The transverse-field Ising model on a tube of 5 stacked triangles, at Γ = 1

With Pauli matrices on 15 sites, H = C − Γ Σ Xᵢ and C = Σ J ZᵢZⱼ over 27 bonds:
J = 2 on 4–5, 4–6, 4–7, 5–6, 5–8, 6–9, 7–8, 7–9, 7–10, 8–9, 8–11, 9–12, 10–11, 10–12, 11–12
J = −1 on 1–2, 1–3, 1–4, 2–3, 2–5, 3–6, 10–13, 11–14, 12–15, 13–14, 13–15, 14–15
Bound the lowest energy E₀.

Bounds are rounded outwards (lower ones down, upper ones up), and the values g(b) are rounded down before they are summed. Errors come from the printed bounds.

C is least, −26, in 6 configurations, such as {4,8,9,10} down, which frustrates 1–4, 5–6, 8–9, 10–13, 11–12. So −26 − 15×1 = −41 ≤ E₀ ≤ −26. Give each site half of its bonds' energy, of size at most ½Σ|J|. Xᵢ anticommutes with that, so E₀ ≥ −6×√(1² + 1.5²) − 6×√(1² + 3.5²) − 3×√(1² + 4²) ≥ −45.027. That ignores frustration. Sharing out only 0.25C, and bounding the rest by C's minimum, E₀ ≥ −0.75×26 − 6×√(1² + 0.375²) − 6×√(1² + 0.875²) − 3×√(1² + 1²) ≥ −38.124.

No off-diagonal element is positive, so E₀ ≥ min Hψ/ψ over configurations, for any ψ > 0 (Barta). Take ψ = r^(C/2) with r = 0.777. If flipping site i raises C by 2bᵢ, then Hψ/ψ = Σ g(bᵢ) with g(b) = −b/2 − 0.777ᵇ, which is at least −4.133 at b = 8, −3.671 at 7, −2.784 at 5, −2.365 at 4, −1.97 at 3, −1.277 at 1, −1 at 0, −0.788 at −1, −0.632 at −3, −0.744 at −4, −1.031 at −5, −2.349 at −7, −3.528 at −8. The worst configuration at 8 of the 30 values of C:
C | configurations | down spins of the worst | Hψ/ψ
−26 | 6 | {4,8,9,10} | g(8) + 2g(5) + 2g(4) + 8g(3) + 2g(1) ≥ −32.745
−24 | 24 | {1,4,8,9,10} | g(8) + g(7) + g(5) + 2g(4) + 6g(3) + 3g(1) + g(−1) ≥ −31.757
−22 | 72 | {1,4,8,9,10,13} | g(8) + 2g(7) + 2g(4) + 4g(3) + 4g(1) + 2g(−1) ≥ −30.769
−6 | 2348 | {4,5,6,8,9,10} | g(8) + g(5) + 4g(3) + 4g(1) + 2g(0) + g(−3) + 2g(−7) ≥ −27.235
4 | 2928 | {1,4,5,7…11} | 2g(7) + g(3) + 3g(1) + g(0) + 3g(−1) + 3g(−3) + 2g(−8) ≥ −25.459
14 | 612 | {1,2,3,10} | g(5) + 2g(3) + 4g(1) + 2g(−1) + g(−4) + 3g(−7) + 2g(−8) ≥ −28.255
30 | 32 | {4…12} | 6g(1) + 6g(−7) + 3g(−8) ≥ −32.34
34 | 18 | {1,4…13} | 6g(−1) + 2g(−5) + 4g(−7) + 3g(−8) ≥ −26.77
The other 22 values of C give at least −30.465, so Barta's bound is E₀ ≥ −32.745.

The eigenvector certifies −28.98085 ≤ E₀ ≤ −28.98084. It has mean X ≈ 0.43, and weight ≈ 0.37 on the 6 minima of C. Optimized Barta and Rayleigh bounds, with sizes counted after symmetry, and errors from that upper end relative to the 2.98084 that it gains below −26:
  log ψ ∝ C (1 parameter): −32.718 (125%) and −28.405 (19%)
  a weight per bond (5 parameters): −30.607 (55%) and −28.511 (16%)
  + ZᵢZⱼ at distance 2 (9 parameters, 0.2 s): −29.729 (25%) and −28.815 (5.6%)
  + all ZᵢZⱼ (15 parameters): −29.586 (20%) and −28.898 (2.8%)
  + any function of each bᵢ (21 parameters, 0.3 s): −29.334 (12%) and −28.926 (1.8%)
Minimizing ⟨H⟩ subject only to ⟨O†O⟩ ≥ 0 needs no enumeration. It gives −31.627 (89%; 48 moments) with O spanned by 1 and single Paulis, −30.335 (45%; 121 moments) with bond ZZ too and −29.200 (7.4%; 834 moments, 1 s) with all bond strings.

The two simple lower bounds at other fields, each retuned, with wC shared out among the sites and the rest bounded by C's minimum:
Γ | w | anticommutation ≥ | r | Barta ≥ | E₀ ≤
0.25 | 0.05 | −29.06 | 0.647 | −27.02 | −26.17
3 | 0.8 | −62.37 | 0.8792 | −55.40 | −50.78
10 | 1 | −156.56 | 0.9545 | −154.00 | −151.75